The saturation field of the Hubbard model on a chain with triangles and five sites per cell

Spin-½ electrons move on an infinite one-dimensional lattice with sites A, B, C, D and E in each cell. Each cell's bonds, with the far end's cell offset in brackets, are of four types:
  α: A–C, C–A(1)
  β: B–E, D–E
  γ: C–E
  δ: C–C(1)
Coordination numbers are 2 for A, 1 for B and D, 5 for C, and 3 for E.

  H = −Σ_bonds t T_ij + Σ_sites U d_i,

with T_ij = Σ_σ (c†_iσ c_jσ + h.c.), n_i = n_i↑ + n_i↓ and d_i = n_i↑ n_i↓. Here t = 1 and U = 6. There is n = 1 electron per site. A field adds −ω times the total Sᶻ. What is the least ω = ω_c at which the state with all spins up is a ground state?

Bounds are rounded outwards (lower ones down, upper ones up), and Lanczos's values of Δ up. Percentages come from the printed bounds.

A lower bound on ω_c. The polarized state cannot hop, and is an eigenstate of H with energy 0 per site. If one flipped spin changes H by Δ, a dilute gas of them wins for ω < −Δ. Apply 3 S⁻_C − S⁻_E, summed over the cells R with phase exp(ikR) at k = π. Lanczos's recursion from this state has the diagonal elements 0, 6, 6420/1079, ≈5.8436, ≈5.7930 and squared couplings 14.4, 1079/90, ≈8.2161, ≈11.017. Numbers marked ≈ are rounded from exact fractions, which the later steps use. Two vectors give Δ = 3 − √(9 + 14.4) ≤ −1.8373, and further ones −2.1564, −2.2064 and −2.2184.
A larger basis has every configuration, up to translation, that H reaches in a few steps from a flip within one site. With 115 of them, the lowest Δ is about −1.568 at k = 0, −1.598 at π/6, −1.691 at π/3, −1.844 at π/2, −2.024 at 2π/3, −2.167 at 5π/6 and −2.222 at π. At k = π the proved bounds are:
steps | configurations | ω_c is at least
1 | 17 | 1.9068
2 | 39 | 2.1746
3 | 73 | 2.2159
4 | 115 | 2.2217
6 | 215 | 2.2225
Going on to 515 configurations adds nothing at this precision.
The flip can also fall apart. A hole at k = π changes H by at most −2.5615, and a distant down electron at k = 0 by at most 2.5108, so ω_c ≥ 0.0507, which is no better.

An upper bound. Spread the terms of one cell of H − ωSᶻ − μ Σ n_i over equivalent places in a cluster operator h, or in several (I, II, …). The whole is then a positive sum of symmetric copies of these, so if all spins up is lowest in each, it is an exact ground state. The table has the least ω for which this was proved, with each type of term's total shared equally and with the shares optimized. In equal sharing, each of several clusters counts once for every symmetric copy that it has per cell. The equivalent sites are B ~ D. Sites are named by position, so B1 is site B of cell 1.
row | sites | bonds | equal weights | optimized | excess over 2.2225 | seconds
(a) | C0 E0; B0 E0; A0 C0; C0 C1 | 1γ; 1β; 1α; 1δ | 7.441 | 4.325 | 95% | 0.1
(b) | C0 A1 C1; B0 C0 E0 | 2α 1δ; 1β 1γ | 6.492 | 3.206 | 44% | 0.1
(c) | C0 E0 A1 C1; B0 C0 D0 E0 | 2α 1γ 1δ; 2β 1γ | 3.858 | 3.056 | 38% | 0.3
(d) | B0 C0 E0 A1 C1 | 2α 1β 1γ 1δ | 3.142 | 3.041 | 37% | 0.2
(e) | B0 C0 D0 E0 A1 C1 | 2α 2β 1γ 1δ | 3.130 | 3.033 | 36% | 0.6
(f) | C0 A1 B1 C1 E1 A2 C2 | 4α 1β 1γ 2δ | 3.646 | 2.562 | 15% | 2

Row (a), with sites numbered from 1 as listed, has bonds γ 12 in I, β 12 in II, α 12 in III and δ 12 in IV. At ω = 4.33 and μ = 3, take
  h on I = −T_12 − 0.034 d_1 + 6.043 d_2 + 0.017 n_1 − 3.021 n_2 − 0.454 Sᶻ_1 − 3.509 Sᶻ_2.
  h on II = −2 T_12 + 12 d_1 − 0.043 d_2 − 6 n_1 + 0.021 n_2 − 8.66 Sᶻ_1 − 0.821 Sᶻ_2.
  h on III = −2 T_12 + 6 d_1 − 0.295 d_2 − 3 n_1 + 0.148 n_2 − 4.33 Sᶻ_1 − 1.938 Sᶻ_2.
  h on IV = −T_12 + 6.329(d_1 + d_2)/2 − 3.165(n_1 + n_2)/2 − 1.938(Sᶻ_1 + Sᶻ_2)/2.
All spins up has −4.9855, −10.7195, −5.986 and −4.134. With Sᶻ lower by ½, 1, 3/2, … the lowest levels exceed that by about 0.0006, 0.001, 3.22, 3.96 on I; 0.001, 0.004, 7.84, 9.48 on II; 0.04, 0.003, 3.90, 6.27 on III; 1.07, 0.001, 2.04, 1.94 on IV. So ω_c ≤ 4.33. The table's 4.325 has a separate certificate, not shown, with less rounded coefficients.

Row (b) has bonds α 12 23, δ 13 in I and β 13, γ 23 in II. At ω = 3.21 and μ = 2.557, take
  h on I = −2(T_12 + T_23)/2 − T_13 + 6 d_2 + 6.081(d_1 + d_3)/2 − 2.557 n_2 − 2.569(n_1 + n_3)/2 − 3.21 Sᶻ_2 − 2.64(Sᶻ_1 + Sᶻ_3)/2.
  h on II = −2 T_13 − T_23 + 12 d_1 − 0.081 d_2 + 6 d_3 − 5.114 n_1 + 0.012 n_2 − 2.557 n_3 − 6.42 Sᶻ_1 − 0.57 Sᶻ_2 − 3.21 Sᶻ_3.
All spins up has −8.051 and −12.759. The levels exceed that by about 0.93, 0.001, 1.14, 1.83, 5.16, 5.85 on I; 0.001, 0.002, 2.12, 2.91, 8.90, 10.20 on II. So ω_c ≤ 3.21. The table's 3.206 has a separate certificate.

Row (d) has bonds α 24 45, β 13, γ 23, δ 25. At ω = 3.05 and μ = 1.379, take
  h = −1.046 T_24 − 0.954 T_45 − 2 T_13 − T_23 − T_25 + 6 d_4 + 12 d_1 + 4.534 d_2 + 1.466 d_5 + 6 d_3 − 1.379 n_4 − 2.758 n_1 − 1.432 n_2 + 0.053 n_5 − 1.379 n_3 − 3.05 Sᶻ_4 − 6.1 Sᶻ_1 − 1.722 Sᶻ_2 − 1.328 Sᶻ_5 − 3.05 Sᶻ_3.
All spins up has −14.52. The levels exceed that by about 0.003, 0.005, 0.18, 1.63, 2.42, 4.26, 6.73, 8.25, 12.81, 15.25. So ω_c ≤ 3.05. The table's 3.041 has a separate certificate.

Row (f) is best, and equal weights reach only 3.13. Result: 2.2225 ≤ ω_c ≤ 2.562. So no larger complex can lie more than 0.3395 per flip below the best of the trial states. The upper bound comes from row (f), by a separate certificate that is not shown.